A particle in a convex pentagon

The vertices are A(0, 0), B(8, 3), C(6, 5), D(3, 5) and E(0, 2). Bound the lowest eigenvalue λ of the continuum −∇² with hard walls.

Bounds are rounded outwards (lower ones down, upper ones up), and mean energies are rounded up. Gaps and errors come from the printed bounds.

Each side has a linear function d that vanishes on it, and a point's distance from it is d/|∇d|.

side | function | length | value at (4, 7/2) | length/distance
AB | d₁ = 8y − 3x | √73 | 16 | 73/16
BC | d₂ = 11 − x − y | 2√2 | 7/2 | 8/7
CD | d₃ = 5 − y | 3 | 3/2 | 2
DE | d₄ = x + 2 − y | 3√2 | 5/2 | 12/5
EA | d₅ = x | 2 | 4 | 1/2

The area is S = 21.5, the perimeter P = 20.615, and the last column adds up to Q = 10.605. As d₁ + 5d₃ + 3d₄ = 31, the inradius is R ≤ 31/(√73 + 5 + 3√2) ≤ 1.743. With j = 2.4048255… the first zero of J₀, the classical inequalities for convex regions give:

name | inequality | bound
Hersch | λ ≥ (π/2R)² | 0.8121
Makai | λ ≥ (πP/4S)² | 0.5671
Faber–Krahn | λ ≥ πj²/S | 0.8450
Pólya–Szegő | λ ≤ j²Q/2S | 1.427
Pólya | λ ≤ (πP/2S)² | 2.269

Next, |∇ψ|² = (1/5)(∂xψ − 2∂yψ)² + (1/5)(2∂xψ + ∂yψ)². The longest chords in these directions are (31/19)×(1, −2) (between D and (88/19, 33/19)) and (11/3)×(2, 1) (between A and (22/3, 11/3)). On a chord t×v, the squared derivative along v costs at least π²/t², so λ ≥ π²(361/4805 + 9/605) ≥ 0.8883.

Barta's bound is the infimum of −∇²φ/φ for a positive φ. With φ = d₁ d₂^0.6 d₃^0.5 d₄^0.5 d₅^0.6 that ratio is

0.48/d₂² + 0.25/d₃² + 0.5/d₄² + 0.24/d₅² + 6/(d₁d₂) + 8/(d₁d₃) + 11/(d₁d₄) + 3.6/(d₁d₅) − 0.6/(d₂d₃) + 0.72/(d₂d₅) − 0.5/(d₃d₄) − 0.6/(d₄d₅).

Exact Bernstein coefficients on 15 triangles show it to be at least 0.745. At (3.6, 3.5), where d = (17.2, 3.9, 1.5, 2.1, 3.6), it is 0.7474. This bound is below Faber–Krahn's.

Crouzeix–Raviart elements prove λ₂ ≥ 2.01, so Temple's bound is mean − variance/(2.01 − mean). The trial states are d₁d₂d₃d₄d₅ times a polynomial. The mean energy and variance below belong to the polynomial that is best for Temple, and Rayleigh's upper bound has its own.

degree | terms | mean | variance | Temple | Rayleigh | gap/Rayleigh | time
0 | 1 | 1.713 | 3.53 | no bound | 1.713 | – | 7 ms
1 | 3 | 1.306 | 0.424 | 0.703 | 1.281 | 45% | 8 ms
2 | 6 | 1.254 | 0.253 | 0.919 | 1.231 | 25% | 10 ms
4 | 15 | 1.271 | 0.177 | 1.031 | 1.219 | 15% | 20 ms
6 | 28 | 1.2702 | 0.135 | 1.087 | 1.216 | 11% | 30 ms
8 | 45 | 1.270 | 0.112 | 1.118 | 1.21496 | 8.0% | 50 ms

Lehmann–Goerisch with 536 quintic finite-element functions gives 1.214451 ≤ λ ≤ 1.214456. Measured from the latter, Temple's error at degree 8 is about 190 times Rayleigh's. At E, with 135.0°, ψ grows as r^1.33, but these polynomials as r².